Tangent bounds for a 3D quantum dot with 4 electrons (3 up, 1 down) at coupling 8

In the 3D continuum and in oscillator units, 4 electrons (3 up, 1 down) have H = Σ (pᵢ² + rᵢ²)/2 + Σ 8/rᵢⱼ, with six pairs. Bound the lowest energy E.

Final and intermediate bounds are rounded outwards (lower ones down, upper ones up), with their coefficients rounded in the safe direction. Gaps come from the printed bounds.

1. No repulsion. The shells hold 1, 2 up and 1 down, with two quanta in all, so E ≥ 2 + 6 = 8.

2. One tangent. 1/r is convex in r², so 1/r ≥ 3/(2d) − r²/(2d³) for any d > 0, which leaves a solvable oscillator. The sum of rᵢⱼ² is the particle number times the sum of squared distances from the centre of mass, so only the relative modes soften, to a frequency Ω. Here Ω² = 1 − 32/d³ and the constant is 72/d. Filling shells, the relative modes give at least (13/2)Ω. At and near the optimized d:
d = 3.35: Ω = √(1 − 32/3.35³) ≥ 0.3857 and E ≥ 3/2 + (13/2)·0.3857 + 72/3.35 ≥ 25.49
d = 4.2: Ω = √(1 − 32/4.2³) ≥ 0.7537 and E ≥ 3/2 + (13/2)·0.7537 + 72/4.2 ≥ 23.54

3. A tangent for each kind of pair. Take d = 3.3 for the three ↑↓ pairs and 3.4 for the three ↑↑ pairs.
The ↑ and ↓ clouds oscillate against each other at √(1 − 32/3.3³) ≥ 0.3309.
Within ↑ there are at least 5 quanta with zero-point motion, at √(1 − 24/3.4³ − 8/3.3³) ≥ 0.4083.
E ≥ 3/2 + (3/2)·0.3309 + 5·0.4083 + 36/3.3 + 36/3.4 ≥ 25.53.

4. A determinant. Fill the unit oscillator's orbitals, labelled by Cartesian quanta: (0,0,0) (1,0,0) (0,1,0) for spin up; (0,0,0) for spin down. The pair distribution follows from the form factors ⟨a|e^(ik·r)|b⟩, quoted without e^(−x/2), where x = k²/2. Each mode contributes the Laguerre polynomial Lₙ(y) on the diagonal, and the squared modulus (m!/n!)y^(n−m)[Lₘ^(n−m)(y)]² between m < n quanta, with y half the square of that component of k. The squared form factors between different orbitals average to x/3 for (0,0,0)(1,0,0), (0,0,0)(0,1,0); x²/15 for (1,0,0)(0,1,0).
Averaged over directions, the square of the diagonal form factors' sum is 16 − 16x/3 + 8x²/15.
Exchange removes the sum of all squared moduli, 3 + 8x²/15 (spin up) and 1 (spin down).
Halving the rest, Σ⟨e^(ik·rᵢⱼ)⟩ = (6 − 8x/3)e^(−x). By Fourier transformation, xʲe^(−x) adds to ⟨rˢ⟩ the Gaussian's value times (−s/2)(1 − s/2)…(j − 1 − s/2).
In Σ⟨1/rᵢⱼ⟩ the powers of x count as 1, 1/2 times √(2/π), which gives (6 − 4/3)·√(2/π) ≤ 3.7235.
No particle can lose a quantum, so the centre of mass is in its ground state, and the relative motion has the oscillator energy 2 + 9/2 = 13/2, half of it kinetic.

5. The upper bound. Stretching only the relative coordinates by t gives ⟨H⟩ ≤ 3/2 + 13/(4t²) + 13t²/4 + 29.788/t. At t = 1.7, E ≤ 29.54.

Result: 25.53 ≤ E ≤ 29.54. Relative to the trial energy's rise above step 1, 21.54, the gaps are 18.8% (one tangent) and 18.6% (tangents by spin). The trial state's pairs have an rms distance of 1.7·√(4·(13/2)/6) ≈ 3.54 and a mean 1/r of 0.365, where step 2's tangent at d = 3.35 credits them with 0.281.

The single tangent and the same determinant at other couplings, with gaps relative to the upper bound's rise above 8:
Coupling 1.6: 12.263 ≤ 3/2 + (13/2)·√(1 − 6.4/2.4³) + 14.4/2.4 ≤ E ≤ 3/2 + (13/4)(1.2² + 1/1.2²) + 5.9576/1.2 ≤ 13.402, a gap of 21.1%
Coupling 4.8: 19.407 ≤ 3/2 + (13/2)·√(1 − 19.2/2.95³) + 43.2/2.95 ≤ E ≤ 3/2 + (13/4)(1.5² + 1/1.5²) + 17.8728/1.5 ≤ 22.173, a gap of 19.5%
Coupling 12: 32.248 ≤ 3/2 + (13/2)·√(1 − 48/3.76³) + 108/3.76 ≤ E ≤ 3/2 + (13/4)(1.95² + 1/1.95²) + 44.682/1.95 ≤ 37.627, a gap of 18.2%
Coupling 20: 44.01 ≤ 3/2 + (13/2)·√(1 − 80/4.4³) + 180/4.4 ≤ E ≤ 3/2 + (13/4)(2.3² + 1/2.3²) + 74.47/2.3 ≤ 51.69, a gap of 17.6%
Coupling 40: 68.28 ≤ 3/2 + (13/2)·√(1 − 160/5.47³) + 360/5.47 ≤ E ≤ 3/2 + (13/4)(2.9² + 1/2.9²) + 148.94/2.9 ≤ 80.58, a gap of 16.9%

Second case. 4 electrons (3 up, 1 down) have H = Σ (pᵢ² + rᵢ²)/2 + Σ 1/rᵢⱼ, with six pairs.

1. No repulsion. As in the last case.

2. One tangent. Here Ω² = 1 − 4/d³ and the constant is 9/d. Filling shells, the relative modes give at least (13/2)Ω. At and near the optimized d:
d = 2.1: Ω = √(1 − 4/2.1³) ≥ 0.7537 and E ≥ 3/2 + (13/2)·0.7537 + 9/2.1 ≥ 10.684
d = 2.3: Ω = √(1 − 4/2.3³) ≥ 0.8192 and E ≥ 3/2 + (13/2)·0.8192 + 9/2.3 ≥ 10.737
d = 2.9: Ω = √(1 − 4/2.9³) ≥ 0.9143 and E ≥ 3/2 + (13/2)·0.9143 + 9/2.9 ≥ 10.546

3. A tangent for each kind of pair. Take d = 2.14 for the three ↑↓ pairs and 2.4 for the three ↑↑ pairs.
The ↑ and ↓ clouds oscillate against each other at √(1 − 4/2.14³) ≥ 0.7693.
Within ↑ there are at least 5 quanta with zero-point motion, at √(1 − 3/2.4³ − 1/2.14³) ≥ 0.8251.
E ≥ 3/2 + (3/2)·0.7693 + 5·0.8251 + 4.5/2.14 + 4.5/2.4 ≥ 10.757.

4. A determinant. As in the last case.

5. The upper bound. Stretching only the relative coordinates by t gives ⟨H⟩ ≤ 3/2 + 13/(4t²) + 13t²/4 + 3.7235/t. At t = 1.13, E ≤ 11.491.

Result: 10.757 ≤ E ≤ 11.491. Relative to the trial energy's rise above step 1, 3.491, the gaps are 21.6% (one tangent) and 21.0% (tangents by spin). The trial state's pairs have an rms distance of 1.13·√(4·(13/2)/6) ≈ 2.35 and a mean 1/r of 0.549, where step 2's tangent at d = 2.3 credits them with 0.425.

The single tangent and the same determinant at other couplings, with gaps relative to the upper bound's rise above 8:
Coupling 0.2: 8.5702 ≤ 3/2 + (13/2)·√(1 − 0.8/2.13³) + 1.8/2.13 ≤ E ≤ 3/2 + (13/4)(1.03² + 1/1.03²) + 0.7447/1.03 ≤ 8.7344, a gap of 22.4%
Coupling 0.6: 9.6753 ≤ 3/2 + (13/2)·√(1 − 2.4/2.2³) + 5.4/2.2 ≤ E ≤ 3/2 + (13/4)(1.08² + 1/1.08²) + 2.2341/1.08 ≤ 10.1458, a gap of 21.9%
Coupling 1.5: 12.015 ≤ 3/2 + (13/2)·√(1 − 6/2.4³) + 13.5/2.4 ≤ E ≤ 3/2 + (13/4)(1.2² + 1/1.2²) + 5.58525/1.2 ≤ 13.092, a gap of 21.2%
Coupling 2.5: 14.421 ≤ 3/2 + (13/2)·√(1 − 10/2.6³) + 22.5/2.6 ≤ E ≤ 3/2 + (13/4)(1.3² + 1/1.3²) + 9.30875/1.3 ≤ 16.077, a gap of 20.5%
Coupling 5: 19.809 ≤ 3/2 + (13/2)·√(1 − 20/3³) + 45/3 ≤ E ≤ 3/2 + (13/4)(1.52² + 1/1.52²) + 18.6175/1.52 ≤ 22.664, a gap of 19.5%